The ground-state spin of Fe₄Gd₂ as a strip of 4 edge-sharing triangles

Sites 1, 6 are Gd³⁺ (s = 7/2); sites 2, 3, 4, 5 are Fe³⁺ (s = 5/2). H = Σ J Sᵢ·Sⱼ over 9 bonds (model values, cm⁻¹):
J = 30 on 2–3, 2–4, 3–4, 3–5, 4–5
J = 2 on 1–2, 5–6
J = −1 on 1–3, 4–6
Without diagonalizing, which total spin from 0 to 17 has the least energy E(S)? M is the total Sᶻ.

Bounds are rounded outwards (lower ones down, upper ones up). Differences and the percentage come from the printed bounds.

Lieb–Mattis fails on the loop 2–3–4–2, with its 3 antiferromagnetic bonds. A best collinear state turns 2, 5 down and frustrates 3–4, for an energy −990 + 2×187.5 = −615 and |M| = 7.

S(A) sums the spins on the sites A, and a ⊗ b → c gives the sizes of two spins and of their sum. In a coupled state Sᵢ acts as gᵢS(A) (projection theorem), with g = 1 at first. Joining A to B adds the energy K times the product S(A)·S(B), where K = Σ J gᵢgⱼ over the bonds between them:
  Align S(1,6) to 7: g = 1/2.
  Align S(2,5) to 5: g = 1/2.
  S₃ with S₄, 5/2 ⊗ 5/2 → 4: product (20 − 8.75 − 8.75)/2 = 1.25, K = 30, energy 37.5; g scales by 1/2 and 1/2.
  S(2,5) with S(3,4), 5 ⊗ 4 → 1: product (2 − 30 − 20)/2 = −24, K = 4×30×(1/2)×(1/2) = 30, energy −720; g scales by (30 − 24)/2 = 3 and −2.
  S(1,6) with S(2,3,4,5), 7 ⊗ 1 → 6: product (42 − 56 − 2)/2 = −8, K = 2×2×(1/2)×(3/2) − 2×1×(−1)×(1/2) = 4, energy −32.
So min E ≤ 37.5 − 720 − 32 = −714.5, with S = 6. A matrix-product state certifies E(7) ≤ −739.15. Any sector with a lower bound above that is out.

Split H − 91.5M into solvable pieces, whose minima add up to a lower bound. M′ is a piece's own M:
  2 S₁·S₂ − 12M′ is least at 7/2 ⊗ 5/2 → 5: 2×2.75 − 12×5 = −54.5; likewise S₅·S₆
  −S₁·S₃ is least at 7/2 ⊗ 5/2 → 6: −8.75; likewise S₄·S₆
  3 S₃·S(2,5) − 10.5M′ is least at 5/2 ⊗ 5 → 5/2: 3×(−15) − 10.5×(5/2) = −71.25; likewise S₄·S(2,5)
  7.5 S(2,3,4)² − 22.5M′ is least at spin 1/2: 7.5×0.75 − 22.5×(1/2) = −5.625; likewise S(3,4,5)²
  12 S(2,5)·S(3,4) − 36M′ is least at 5 ⊗ 5 → 2: 12×(−27) − 36×2 = −396
Bonds in several pieces get their full J: 15 + 12 + 3 = 30 on 2–3, 2–4; 2×15 = 30 on 3–4 (and bonds equivalent by symmetry). The pieces' fields total 12 on 1, 6; 36 + 22.5 + 12 + 2×10.5 = 91.5 on 2, 5; 36 + 2×22.5 + 10.5 = 91.5 on 3, 4. The field missing on single spins costs at most 2×79.5×(7/2) = 556.5. Subtract the squares' s(s+1) terms, 393.75. The sum is −2×54.5 − 2×8.75 − 2×71.25 − 2×5.625 − 396 − 556.5 − 393.75 = −1626.5, so at M = S, E(S) ≥ −1626.5 + 91.5S. That reaches −739.15 at S ≈ 9.70, and excludes S ≥ 10.

A moment bound minimizes ⟨H⟩ requiring only ⟨O†O⟩ ≥ 0 for spin polynomials O of a given degree (at degree 3, scalars and vectors on connected sites), and that S² acts as S(S+1) in the moments used. Optimality adds two facts about a sector's lowest state: ⟨[H, Sᵢ·Sⱼ×Sₖ]⟩ = 0, and ⟨[O, [H, O]]⟩ ≥ 0 for O = Σ c Sᵢ·Sⱼ. Certified bounds on E(S) (costs are for S = 7), with a dash where one wasn't run:
S | multiplets | degree 1 (9 moments, <0.1 s) ≥ | degree 2 (75, <0.1 s) ≥ | + optimality (75, 0.1 s) ≥ | + degree 3 (309, 0.4 s) ≥ | trial ≤
0 | 136 | −798.65 | −715.09 | – | – | –
1 | 392 | −810.47 | −717.45 | – | – | –
2 | 606 | −818.89 | −720.76 | – | – | –
3 | 758 | −826.95 | −724.60 | – | – | –
4 | 838 | −834.74 | −728.73 | – | – | –
5 | 846 | −842.26 | −733.00 | – | – | –
6 | 791 | −849.43 | −737.26 | −737.06 | −734.99 | −734.57
7 | 691 | −855.90 | −740.74 | −740.61 | −739.28 | −739.15
8 | 565 | −832.20 | −694.67 | −694.66 | −693.46 | −693.33
9 | 433 | −774.72 | −626.53 | – | – | –
The spins not listed are already excluded.

Degree 1 removes none; degree 2 removes S = 0 to 6, 8 and 9. E(7) is enclosed to 0.13 cm⁻¹ (0.018% of 739.15). So the ground state has S = 7, as the collinear state suggests. The lowest level of another spin lies between −734.99 + 739.15 = 4.16 and −734.57 + 739.28 = 4.71 cm⁻¹ higher.

Uncertified mean ⟨Sᶻᵢ⟩ at M = S = 7 in the last relaxation (trial state in brackets): 3.47 (3.47) on {1,6}, −1.63 (−1.63) on {2,5}, 1.66 (1.66) on {3,4}.